Band bottom of an orthorhombic array of quantum dots with space group Pmna

A particle in the infinite continuum has H = −∇²/(4π²) + V. The cell is spanned by perpendicular vectors of lengths 1, 1.25 and 1.5. With centres in fractional coordinates, V = −1 in balls of radius 0.22 centred at (1/4, 1/4, 1/4), (1/4, 3/4, 3/4), (3/4, 1/4, 1/4) and (3/4, 3/4, 3/4); V = −2.5 in balls of radius 0.11 centred at (0, 1/2, 0) and (1/2, 1/2, 1/2); and V = 0 elsewhere. Bound its least energy E₀.

Bounds are rounded outwards (lower ones down, upper ones up), and each term in a sum's upper bound is rounded up. Percentage widths come from the printed numbers.

The balls fill f = 4×(4π/3)×0.22³/1.875 ≈ 0.095151 and 2×(4π/3)×0.11³/1.875 ≈ 0.005947 of the cell. So ⟨V⟩ ≈ −0.11002, its variance is σ² ≈ 0.12022, and −2.5 ≤ E₀ ≤ −0.1100. Wave vectors are listed in the reciprocal basis, so exp(2πi G·r) is periodic for integers G = (h, j, l), and |G|² = h² + 0.64j² + (4/9)l². The ground state is periodic, and every wave but the constant has kinetic energy t = |G|² ≥ 4/9. Temple's bound fails, since 4/9 − 2.5 doesn't exceed ⟨V⟩. Capping all those t at 4/9 lowers H to 4/9 + V minus 4/9 times the projector on the constant. So E is a lower bound if 4/9 + V − E is positive, with harmonic mean at least 4/9. At E = −2.0589 that mean is 1/(0.095151/(4/9 + 1.0589) + 0.005947/(4/9 − 0.4411) + 0.898902/(4/9 + 2.0589)) ≈ 0.45443.

The Fourier coefficients are V(G) = Σ V f F S, where F = 3(sin x − x cos x)/x³ at x = 2π|G| × radius, and S is the mean of exp(−2πi G·r) over the centres. Let w sum |V(G)|² over a set of equivalent G, so that by Parseval the w total σ². Among the first shells, it vanishes for (0, 0, 1), (1, 0, 0) and (1, 1, 0). Off the constant, H ≥ t − 2.5, so by the Schur complement any E below −37/18 with Σ w/(t − 2.5 − E) ≤ ⟨V⟩ − E is a lower bound. Try E = −2.0556, with F and w calculated from unrounded values:

G | count | t | x | F | S | w | w/(t − 0.4444) ≤
(0, 1, 0) | 2 | 0.64 | 1.11, 0.55 | 0.883, 0.970 | 0, −1 | 0.000416 | 0.00213
(0, 1, 1) | 4 | 244/225 | 1.44, 0.72 | 0.808, 0.949 | −1, 0 | 0.023617 | 0.03690
(1, 0, 1) | 4 | 13/9 | 1.66, 0.83 | 0.750, 0.933 | 0, 1 | 0.000769 | 0.00077
(0, 0, 2) | 2 | 16/9 | 1.84, 0.92 | 0.699, 0.918 | −1, 1 | 0.00559 | 0.00420
(1, 1, 1) | 8 | 469/225 | 2.00, 1.00 | 0.654, 0.904 | 0, −1 | 0.001445 | 0.00089

The remaining 0.08838, or 74% of σ², has t ≥ 544/225 and adds at most 0.04479. The total, 0.08968, is under ⟨V⟩ − E ≥ 1.94558, so E₀ ≥ −2.0556, which beats −2.0589.

Now keep all waves below t = Λ, and write [g] for a function's matrix in them. Schur's bound subtracts ([V²] − [V]²)/(Λ − 2.5 − E) from [V]. Capping the kinetic energy at Λ replaces [V] by [1/(Λ + V − E)]⁻¹ − Λ + E, since a positive g is at least [1/g]⁻¹. Either way, E is a lower bound if t plus that matrix has no eigenvalue below E.

waves | Λ | Ritz (upper) | Schur | capped | width/(⟨V⟩ − E₀) | time
1 | 4/9 | −0.11 | −2.12 | −2.06 | 3818% | 7 ms
15 | 1.64 | −0.13 | −1.07 | −0.92 | 1547% | 9 ms
51 | 3.56 | −0.144 | −0.250 | −0.203 | 116% | 14 ms
151 | 7.20 | −0.158 | −0.174 | −0.171 | 25% | 46 ms
405 | 13.8 | −0.1599 | −0.1651 | −0.1645 | 9.0% | 0.3 s
961 | 25.3 | −0.1611 | −0.1628 | −0.1627 | 3.1% | 2.2 s

So −0.1627 ≤ E₀ ≤ −0.1611. The table's percentages take ⟨V⟩ − E₀ as 0.05108. From 151 waves on, the width falls about as Λ^−1.7. The Ritz state has kinetic energy 0.066, and 20% and 1.0% of its weight in the two sets of balls, which fill 9.5% and 0.59%.

Second-order perturbation theory has Σw/t ≈ 0.00065 + 0.02178 + 0.00053 + 0.00314 + 0.00069, plus at most 0.03656. Its energy, in [−0.1734, −0.1368], isn't placed on either side of E₀ by these bounds.

At other strengths:

V scaled by | ⟨V⟩ | capped, one wave | E₀ from 405 waves
−1 | 0.1100 | 0.0322 | [0.0798, 0.0815]
0.25 | −0.0275 | −0.1907 | [−0.03019, −0.02999]
1 | −0.1100 | −2.0589 | [−0.1645, −0.1599]
4 | −0.4401 | −9.5584 | [−2.49, −1.65]